Weighted clusters for the spin-1 XXZ model with single-ion anisotropy on the tetragonal lattice, J = (1, 0.5), Δ = 2, D = 4

Spins 1 sit on the infinite tetragonal lattice (square layers in a simple stack). Its 3D cell has one site (A), and A(1,0,0) is A shifted by (1,0,0) cells. Each cell's three bonds form two symmetry classes:
class 1, J₁ = 1: A–A(1,0,0), A–A(0,1,0) (in a layer, making sheets)
class 2, J₂ = 0.5: A–A(0,0,1) (between layers, making chains)
H = Σ J (SˣᵢSˣⱼ + SʸᵢSʸⱼ + Δ SᶻᵢSᶻⱼ) + D Σ (Sᶻᵢ)² counts each bond once, with Δ = 2, D = 4 and ħ = 1. Bound the ground-state energy per site, e.

Bounds are rounded outwards (lower ones down, upper ones up), and the levels in the term-by-term sum down. Unless stated otherwise, gaps and percentages come from the printed numbers.

Let t₁, t₂ be the means of ⟨SˣSˣ + SʸSʸ⟩ over each class, z₁, z₂ those of ⟨SᶻSᶻ⟩ over each class and q that of ⟨(Sᶻ)²⟩ over the sites. Then e = 2t₁ + 0.5 t₂ + 4z₁ + z₂ + 4q. One bond splits by its total Sᶻ, with levels −1 ± √3, −2, −1, 1, 2 in class 1; −0.5 ± √0.75, −1, −0.5, 0.5, 1 in class 2. (Sᶻ)² is 0 or 1. Term by term, e ≥ −2 × 2.7321 − 1.3661 = −6.8303.

Any state bounds e from above. These repeat a unit along the given cell vectors, perhaps with commuting or disjoint gates on top, so that interval arithmetic can evaluate them on the infinite lattice.
optimized unit | repeated by | e ≤
two unentangled spins | (1,1,0) (1,0,1) (0,1,1) | −1 + 10⁻⁶
one 10-site and one 6-site cluster | (2,−1,−1) (1,2,1) (0,2,−2) | −1.0733
one 10-site and one 6-site cluster joined by five 3-site gates | (2,2,0) (2,−1,1) (1,−1,−2) | −1.1620

For Anderson's cluster bound, spread one cell's total couplings, 2 for t₁, 0.5 for t₂, 4 for z₁, 1 for z₂ and 4 for q, over the matching terms in a cluster, to make an operator W. Averaged over its symmetry copies, ⟨W⟩ = e in the ground state, so e ≥ λ for its lowest eigenvalue λ. The weights can be tuned, and other terms added with weights that cancel over equivalent places, since neither changes that average. These are five of 20 clusters tried with tuned weights, each the best trade-off of bound and simplicity in its size range, except III, picked as a weaker contrast:
I, a class-2 bond with two of its ten neighbours: A, A(0,0,1), A(0,1,0), A(0,−1,0)
II, A with four of its six neighbours: A, A(0,0,1), A(0,0,−1), A(0,1,0), A(0,−1,0)
III, a square with two of its 16 neighbours: A, A(1,0,0), A(1,0,1), A(0,0,1), A(−1,0,0), A(−1,0,1)
IV, A with its six neighbours: A, A(0,0,1), A(0,0,−1), A(1,0,0), A(−1,0,0), A(0,1,0), A(0,−1,0)
V, A with its six neighbours and two further sites: A, A(−1,0,0), A(0,0,1), A(0,0,−1), A(1,0,0), A(0,1,0), A(0,−1,0), A(−1,1,0), A(−1,−1,0)

The table has certified lower bounds on e, with the number of free weights in brackets. The gap is from a row's best bound to the best trial state's energy, relative to 3.8287, that state's depth below the infinite-temperature energy 8/3.
cluster | sites | bonds by class | equal weights | tuned weights | added pair terms | added three-site terms | gap | seconds
I | 4 | 2+1 | −2.4261 | −2.0163 (2) | none free | none free | 22% | 0.2
II | 5 | 2+2 | −2.5887 | −1.9518 (2) | none free | none free | 21% | 0.6
III | 6 | 4+3 | −2.1896 | −1.9675 (3) | −1.9668 (4) | −1.9631 (11) | 21% | 1
IV | 7 | 4+2 | −1.8839 | −1.4661 (2) | none free | none free | 7.9% | 2
V | 9 | 8+2 | −1.8729 | −1.4468 (13) | −1.4317 (38) | not run | 7.0% | 18
On V, tuned weights close 60% of the gap from −1.8729 and added pair terms 2.1%. The 5 sites of II beat the 6 of III by 0.0113.

Number the sites of V from 1 to 9. Each row's terms share its weight evenly.
for | terms | equal weight | mean in a ground state of that W | tuned weight
t₁ | 1–2 | 0.25 | −0.874 | 0.53
t₁ | 1–5 | 0.25 | −0.791 | 0.43
t₁ | 1–6, 1–7 | 0.5 | −0.892 | 0.86
t₁ | 2–8, 2–9 | 0.5 | −0.973 | 0.07
t₁ | 6–8, 7–9 | 0.5 | −1.130 | 0.11
t₂ | 1–3, 1–4 | 0.5 | −0.791 | 0.5
z₁ | 1–2 | 0.5 | −0.234 | 0.83
z₁ | 1–5 | 0.5 | −0.071 | 0.95
z₁ | 1–6, 1–7 | 1 | −0.209 | 2.01
z₁ | 2–8, 2–9 | 1 | −0.286 | 0.25
z₁ | 6–8, 7–9 | 1 | −0.309 | −0.04
z₂ | 1–3, 1–4 | 1 | −0.071 | 1
q | 1 | 4/9 | 0.539 | 2.39
q | 2 | 4/9 | 0.511 | 0.4
q | 3, 4 | 8/9 | 0.142 | 0.22
q | 5 | 4/9 | 0.142 | 0.26
q | 6, 7 | 8/9 | 0.433 | 0.61
q | 8, 9 | 8/9 | 0.475 | 0.12
Equal weights let q be 0.142 on site 5 but 0.539 on the equivalent site 1. Tuning gives these two terms the weights 0.26 and 2.4, and both means become 0.434 in a mixture of the tuned W's lowest states. For total Sᶻ = 0, 1, 2, 3, 4, W's lowest levels are −1.4468, −1.4369, −1.4172, −1.4468, −1.4204, and no other sector goes below the least of them. With these rounded weights, interval Cholesky factorization proves W ≥ −1.4469, so e ≥ −1.4469. The table's −1.4468 comes from a separate certificate, with the weights tuned to seven decimals.

That optimum still tells apart operators that the lattice makes equivalent. Added terms equalize the sets (a), (b) and (c) in turn, each the best of up to four tried, using six of the 25 further free weights.
set | added terms | mean just before its turn | weight
(a) | SˣSˣ + SʸSʸ on 1–8, 1–9 | 0.708 | −0.19
(a) | SˣSˣ + SʸSʸ on 2–6, 2–7 | 0.791 | 0.027
(a) | SˣSˣ + SʸSʸ on 5–6, 5–7 | 0.794 | 0.163
(b) | (Sᶻ₁)²(Sᶻ₈)², (Sᶻ₁)²(Sᶻ₉)² | 0.317 | −0.603
(b) | (Sᶻ₂)²(Sᶻ₆)², (Sᶻ₂)²(Sᶻ₇)² | 0.332 | 0.284
(b) | (Sᶻ₅)²(Sᶻ₆)², (Sᶻ₅)²(Sᶻ₇)² | 0.337 | 0.319
(c) | SˣSˣ + SʸSʸ on 2–3, 2–4 | 0.702 | −0.08
(c) | SˣSˣ + SʸSʸ on 3–5, 4–5 | 0.717 | 0.058
(c) | SˣSˣ + SʸSʸ on 3–6, 3–7, 4–6, 4–7 | 0.712 | 0.022
The 18 earlier weights are now 0.438, 0.54, 0.899, 0.041, 0.082, 0.5, 1.113, 0.686, 1.97, 0.275, −0.044, 1, 2.626, 0.359, 0.265, 0.023, 0.297, 0.43. With this rounding, W ≥ −1.4362, so e ≥ −1.4362, a gain of 0.0107. With unrounded weights, the three steps bring 43%, 52% and 5% of the gain. The table's −1.4317 comes from a separate certificate, with all 38 free weights tuned to seven decimals.

The best lower bound is the table's entry for V with added pair terms, whose certificate isn't printed. So −1.4317 ≤ e ≤ −1.1620, which is 0.1620 to 0.4317 below the unentangled state's −1. Diagonalizing 9 sites with periods (1,2,−1) (1,0,2) (1,−1,−1) gives an uncertified −0.5612, which the upper bound rules out for the infinite lattice.
uncertified mean | optimum of cluster V | best trial state | difference × coefficient in e
t₁ | −0.8458 | −0.9298 | −0.1680
t₂ | −0.7466 | −0.7733 | −0.0134
z₁ | −0.2638 | −0.0674 | 0.7856
z₂ | −0.2231 | 0.0000 | 0.2231
q | 0.4778 | 0.3384 | −0.5576
The last column adds up to 0.2697, which is cluster V's gap.

Retuning cluster IV, without added terms, at other values of D gives these bounds, beside some of its uncertified means:
D | e ≥ | q
1 | −4.1582 | 0.97
2 | −3.1911 | 0.96
3 | −2.2523 | 0.91
5 | −1.1593 | 0.27
6 | −0.9160 | 0.22
8 | −0.5860 | 0.12
Used as a trial state at another D, the original ground state has energy e + (q)(D − 4), which can't be below that row's bound. Since e ≤ −1.1620, D = 8 gives q ≥ (−0.5860 + 1.1620)/4 ≥ 0.144.